Umbrella motion of iodoalumane

Let x measure the pyramidal distortion at Al in iodoalumane (SMILES [AlH2][I]), as mass-weighted distance from planarity along a relaxed path, in units of 0.73 √u Å. In cm⁻¹, on the whole line,

H = −31.6 d²/dx² + V, V = 2759x² − 42x⁴ + 8x⁶.

V was fitted to CCSD(T)/def2-TZVPP energies for |x| ≤ 1.3 (rms error 0.7 cm⁻¹); the rounded numbers define H. Bound the lowest even and odd levels, E₀ and E₁, and their difference δ. All claims are about this model, not about experiment.

Bounds, including derived ones and any figure marked "at most", are rounded outwards (lower ones down, upper ones up). Widths, ratios and the percentage come from the printed numbers.

V has a single minimum, at x = 0, with harmonic quantum 590.5. A tangent to V as a function of x² is an oscillator that lies under it:

V ≈ −0.553 + 2704.09x² + (0.08 + 8x²)(x² − 2.63)².

Dropping the last term gives E₀ ≥ 291.76, from −0.553 + √(31.6·2704.09). That falls short of the best upper bound below by 1.1% of the zero-point energy, 294.9. The tangent at x² = 2.63 gives E₁ ≥ 876.39, from −0.553 + 3√(31.6·2704.09).

Bazley and Fox keep part of what was dropped: R² ≥ RPR for any projector P. For that take

V = −235.468 + 2776.76x² + (17.2 + 8x²)(x² − 3.7)².

Its oscillator has states |n⟩ at −235.468 + 296.219(2n + 1), and R = x² − 3.7 has ⟨n|R|n⟩ = 0.05334(2n + 1) − 3.7 and ⟨n + 2|R|n⟩ = 0.05334√((n + 1)(n + 2)). The rest of V is 17.2R² + 8(xR)². With P on the first N states of a given parity (in the last square, on x times those), only finitely many levels move. For N = 1, R|0⟩ = −3.647|0⟩ + 0.07543|2⟩ and xR|1⟩ = −0.8176|0⟩ − 1.104|2⟩ + 0.06035|4⟩, so the even block is

[294.83, 2.49, −0.39; 2.49, 1255.47, −0.53; −0.39, −0.53, 2430.53],

with lowest eigenvalue at least 294.8; the first unmoved even level is 3615. The smaller of the two bounds E₀, and is already above the tangent bound. Upper ends in the table are Ritz values in the same N + 2 states.

N | E₀ | E₁ | δ | width/final δ | time
1 | [294.81, 294.93] | [883.80, 884.13] | [588.87, 589.32] | 0.00076 | 9 ms
2 | [294.9267842, 294.9267869] | [884.1285585, 884.1285634] | [589.20177, 589.20178] | 1.7×10⁻⁸ | 10 ms
3 | [294.92678669, 294.92678686] | [884.1285623, 884.1285634] | [589.20177, 589.20178] | 1.7×10⁻⁸ | 10 ms
4 | [294.926786854, 294.926786855] | [884.128563314, 884.128563317] | [589.20177, 589.20178] | 1.7×10⁻⁸ | 10 ms

The two brackets separate at N = 1. At N = 2 the lower bound on E₀ is off by at most 2.7×10⁻⁶ and the upper one by at most 4.6×10⁻⁸. The last row also gives E₂ in [1472.0978, 1472.0979] and E₃ in [2058.9784, 2058.9785]. So the fundamental of iodoalumane is 0.9978 times the harmonic one, and the next spacing, in [587.96923, 587.96934], is provably smaller than δ.

With the same V and other masses, and R chosen afresh for each:

change | kinetic coefficient | N | E₀ | δ | lower end/589.20177
D for H throughout | 17.6 | 4 | [220.166, 220.167] | [439.95, 439.96] | 0.747
T for H throughout | 12.9 | 4 | [188.513, 188.514] | [376.75, 376.76] | 0.639

Gaps and ratios use the printed bounds unless stated. Intermediate decimals and uncertified values are each rounded from full precision. The final bounds are the row N = 4, and the worked block is the row N = 1.